Matching powers in a factorization for a quartic potential in three dimensions

(a) A particle in three dimensions has H = −∇² + V with V = 9r⁴ − 18r³ + 19r²/2 − 18r (ħ²/2m = 1). E₀ is its lowest energy with angular momentum ℓ = 1. Choose the factorization so as to cancel as much of V as possible. Does it give E₀ exactly?
(b) As in (a), with V = 9r⁴ − 18r³ + 19r²/2 − 24r and ℓ = 2.
(c) As in (a), with V = 9r⁴ − 18r³ + 19r²/2 − 30r and ℓ = 3.

Bounds are rounded outwards (lower ones down, upper ones up). Gaps and percentages come from the rounded numbers as printed.

(a) Writing ψ = rYf(r), with Y a spherical harmonic, makes f a radial function in 5 dimensions, with ∇²f = f″ + 4f′/r and weight r⁴.

For real W(r), integrating ‖f′ + Wf‖² by parts gives H = A†A + U, with A = d/dr + W and U = V + div W − W², where div W = W′ + 4W/r (it is enough to treat f that vanish near r = 0). As A†A ≥ 0, E₀ ≥ inf U, and a number lies under U if the difference can be written with no negative term. Take W = ar² + br, and cancel the coefficients in U of
  r⁴: 9 − a² = 0, take a = 3
  r³: −2ab − 18 = −6b − 18 = 0, so b = −3

With W = 3r² − 3r,
  div W = 18r − 15 and W² = 9r⁴ − 18r³ + 9r²
  U = r²/2 − 15
  U + 15 = r²/2 ≥ 0
so E₀ ≥ −15, though not with equality, as U isn't constant.

It pays to cancel less. For W = 73r²/25 − 281r/100,
  div W = 438r/25 − 281/20 and W² = 5329r⁴/625 − 20513r³/1250 + 78961r²/10000
  U = 296r⁴/625 − 1987r³/1250 + 16039r²/10000 − 12r/25 − 281/20
  U + 707/50 = (r − 3/2)²[(296/625)(r − 1/4)² + 17r/250 + 79/42500] + (3/6800)(r − 33/5)² ≥ 0
so E₀ ≥ −707/50 = −14.14.

Upper bound. The mean energy of any trial state is at least E₀. The state f = e^(−a²r²/2) has ⟨rⁿ⁺²⟩/⟨rⁿ⟩ = (n + 5)/(2a²) and ⟨r⟩ = 8/(3√π·a), and kinetic energy 5a²/2. So ⟨H⟩ = 5a²/2 + 315/(4a⁴) − 144/(√π·a³) + 95/(4a²) − 48/(√π·a), which has a minimum near a = 1.29, and a = 5/4 gives E₀ ≤ 125/32 + 4032/125 − 9216/(125√π) + 76/5 − 192/(5√π) < −11.89.

So −14.14 ≤ E₀ ≤ −11.89, a gap of 31% of the height above the bottom of the well (7.33). Numerically (uncertified) E₀ ≈ −14.080. On the same scale the lower bounds −15.00 and −14.14 miss it by 13% and 0.82%, and the upper by 30%.

(b) Writing ψ = r²Yf(r), with Y a spherical harmonic, makes f a radial function in 7 dimensions, with ∇²f = f″ + 6f′/r and weight r⁶.

For real W(r), integrating ‖f′ + Wf‖² by parts gives H = A†A + U, with A = d/dr + W and U = V + div W − W², where div W = W′ + 6W/r (it is enough to treat f that vanish near r = 0). Take W = ar² + br, and cancel the coefficients in U of
  r⁴: 9 − a² = 0, take a = 3
  r³: −2ab − 18 = −6b − 18 = 0, so b = −3

With W = 3r² − 3r,
  div W = 24r − 21 and W² = 9r⁴ − 18r³ + 9r²
  U = r²/2 − 21
  U + 21 = r²/2 ≥ 0
so E₀ ≥ −21, though not with equality, as U isn't constant.

It pays to cancel less. For W = 147r²/50 − 71r/25,
  div W = 588r/25 − 497/25 and W² = 21609r⁴/2500 − 10437r³/625 + 5041r²/625
  U = 891r⁴/2500 − 813r³/625 + 1793r²/1250 − 12r/25 − 497/25
  U + 999/50 = (891/2500)(r² − 542r/297 + 1/3)² + (611/61875)(r − 2871/1222)² + 4501/763750 ≥ 0
so E₀ ≥ −999/50 = −19.98.

Upper bound. Take f = φ = r¹⁴ e^(−12r), so that f′/φ = 14/r − 12. Averaging over the normalized φ², ⟨rⁿ⁺¹⟩/⟨rⁿ⟩ = (n + 35)/24, so ⟨1/r²⟩ = 96/187, ⟨1/r⟩ = 12/17, ⟨r⟩ = 35/24, ⟨r²⟩ = 35/16, ⟨r³⟩ = 1295/384 and ⟨r⁴⟩ = 24605/4608. Then
  kinetic = ⟨144 − 336/r + 196/r²⟩ = 144 − 4032/17 + 18816/187 = 1392/187
  potential = ⟨9r⁴ − 18r³ + 19r²/2 − 24r⟩ = 24605/512 − 3885/64 + 665/32 − 35 = −13755/512
and E₀ ≤ 1392/187 − 13755/512 < −19.42.

So −19.98 ≤ E₀ ≤ −19.42, a gap of 5.6% of the height above the bottom of the well (9.99). Numerically (uncertified) E₀ ≈ −19.927. On the same scale the lower bounds −21.00 and −19.98 miss it by 11% and 0.53%, and the upper by 5.1%.

(c) Writing ψ = r³Yf(r), with Y a spherical harmonic, makes f a radial function in 9 dimensions, with ∇²f = f″ + 8f′/r and weight r⁸.

For real W(r), integrating ‖f′ + Wf‖² by parts gives H = A†A + U, with A = d/dr + W and U = V + div W − W², where div W = W′ + 8W/r (it is enough to treat f that vanish near r = 0). Take W = ar² + br, and cancel the coefficients in U of
  r⁴: 9 − a² = 0, take a = 3
  r³: −2ab − 18 = −6b − 18 = 0, so b = −3

With W = 3r² − 3r,
  div W = 30r − 27 and W² = 9r⁴ − 18r³ + 9r²
  U = r²/2 − 27
  U + 27 = r²/2 ≥ 0
so E₀ ≥ −27, though not with equality, as U isn't constant.

It pays to cancel less. For W = 147r²/50 − 57r/20,
  div W = 147r/5 − 513/20 and W² = 21609r⁴/2500 − 8379r³/500 + 3249r²/400
  U = 891r⁴/2500 − 621r³/500 + 551r²/400 − 3r/5 − 513/20
  U + 517/20 = (r − 3/2)²[(891/2500)(r − 8/33)² + 2708/818125] + (9801/297500)(r − 208/99)² ≥ 0
so E₀ ≥ −517/20 = −25.85.

Upper bound. Take f = φ = r¹⁴ e^(−12r), so that f′/φ = 14/r − 12. Averaging over the normalized φ², ⟨rⁿ⁺¹⟩/⟨rⁿ⟩ = (n + 37)/24, so ⟨1/r²⟩ = 16/35, ⟨1/r⟩ = 2/3, ⟨r⟩ = 37/24, ⟨r²⟩ = 703/288, ⟨r³⟩ = 9139/2304 and ⟨r⁴⟩ = 45695/6912. Then
  kinetic = ⟨144 − 336/r + 196/r²⟩ = 144 − 224 + 448/5 = 48/5
  potential = ⟨9r⁴ − 18r³ + 19r²/2 − 30r⟩ = 45695/768 − 9139/128 + 13357/576 − 185/4 = −80549/2304
and E₀ ≤ 48/5 − 80549/2304 < −25.36.

So −25.85 ≤ E₀ ≤ −25.36, a gap of 3.8% of the height above the bottom of the well (13.0). Numerically (uncertified) E₀ ≈ −25.794. On the same scale the lower bounds −27.00 and −25.85 miss it by 9.3% and 0.43%, and the upper by 3.3%.